Effective mass along ∇z from the ground state's density, in a hexagonal lattice with space group P6/mmm

In the infinite continuum, H = −∇² + (∇²√ρ)/√ρ has ground state √ρ, where

ρ = 1 + 0.5 C₁ − 0.25 C₂
C₁ = cos z
C₂ = [cos x + cos y + cos(x − y)] cos z

The coordinates are the phases of the reciprocal basis vectors, in which ∇² = ∂x² + ∂x∂y + ∂y² + 0.5∂z². For small k along ∇z the lowest band is φ|k|². Bound φ = m/m*, which is also a mean-field condensate's superfluid fraction at this density.

Bounds are rounded outwards (lower ones down, upper ones up). Percentages come from the printed numbers.

For periodic u, the state √ρ exp(iκ(z + u)) has energy κ²J, where J = ⟨ρ|∇(z + u)|²⟩ is a mean over the cell. The best u is exact to order κ², so φ = min J/0.5. Subdividing the cell proves 0.12 ≤ ρ ≤ 1.88, so φ ≥ 0.12. By Cauchy–Schwarz, any conserved current also gives a lower bound. A uniform one gives φ ≥ 1/⟨1/ρ⟩ ≥ 0.76, and straight streamlines (Leggett) the mean of each line's harmonic mean, φ ≥ 0.79. At fixed z, ρ averages to 1 + 0.5 cos z, so the best u(z) gives the harmonic mean of that, φ ≤ 0.87.

Any u has a residual r = ∇·ρ∇(z + u), and correcting it would lower J by exactly ⟨r (−∇·ρ∇)⁻¹ r⟩. Replacing ρ there by its extremes puts the minimum between J − R/0.12 and J − R/1.88, where R = ⟨r (−∇²)⁻¹ r⟩. These six waves are needed, with −∇²f = tf:

wave | t | mean square
f₁ = sin z | 0.5 | 1/2
f₂ = [cos x + cos y + cos(x − y)] sin z | 1.5 | 3/4
f₃ = sin 2z | 2 | 1/2
f₄ = [cos x + cos y + cos(x − y)] sin 2z | 3 | 3/4
f₅ = [cos(2x − y) + cos(x − 2y) + cos(x + y)] sin 2z | 5 | 3/4
f₆ = [cos 2x + cos 2y + cos(2x − 2y)] sin 2z | 6 | 3/4

∇z·∇C₁ = −0.5 f₁ and ∇z·∇C₂ = −0.5 f₂. So u = 0 has r = −0.25 f₁ + 0.125 f₂ and R = 0.25²×(1/2)/0.5 + 0.125²×(3/4)/1.5 ≈ 0.07031, giving −0.18 ≤ φ ≤ 0.93, which gains nothing from below. Next vary u in f₁ and f₂.

−∇·(C₁∇f₁) = (1/2) f₃
−∇·(C₂∇f₁) = (1/2) f₄
−∇·(C₁∇f₂) = f₄
−∇·(C₂∇f₂) = (3/4) f₃ + (3/4) f₄ + (5/4) f₅ + (3/4) f₆

With coefficients c₁ and c₂, J = 0.5 + 0.25 c₁ − 0.1875 c₂ + 0.25 c₁² + 1.125 c₂². Near its minimum, u = −0.5 f₁ + 0.08 f₂ has J ≈ 0.430 and
r = 0.005 f₂ + 0.14 f₃ − 0.0875 f₄ + 0.025 f₅ + 0.015 f₆.
Then R ≈ 0.00695 (its largest parts being 70.5% from f₃, 27.5% from f₄ and 1.35% from f₅), so 0.74 ≤ φ ≤ 0.86. The best u has the symmetry of ∇z·∇ρ, and all such waves up to a cutoff give:

symmetrized waves in u | J/0.5 ≤ | φ ≥ | φ ≤ | width/(1 − φ) | time
2 with t ≤ 1.5 | 0.86 | 0.74 | 0.86 | 75% | 5 ms
5 with t ≤ 3.5 | 0.844 | 0.823 | 0.843 | 13% | 0.8 ms
12 with t ≤ 7.5 | 0.8409 | 0.8367 | 0.8406 | 2.4% | 0.8 ms
27 with t ≤ 14 | 0.84016 | 0.83972 | 0.84013 | 0.26% | 1 ms
61 with t ≤ 27 | 0.840063 | 0.840028 | 0.840061 | 0.021% | 6 ms
137 with t ≤ 49.5 | 0.8400549 | 0.8400533 | 0.8400548 | 0.00094% | 3 ms

So 1.1903985 ≤ m*/m ≤ 1.1904007. Second order in ρ − 1 gives 1 − 0.07031/0.5, which is provably too high, by about 12% of 1 − φ. Along ∇x, φ lies in [0.981, 0.982], so that direction is lighter.

Changing the modulation gives:

ρ | second order | certified φ
1 + 0.25 C₁ − 0.125 C₂ | 0.965 | [0.963, 0.964]
1 − 0.25 C₂ | 0.984 | [0.983, 0.984]
1 + 0.5 C₁ | 0.875 | [0.866, 0.867]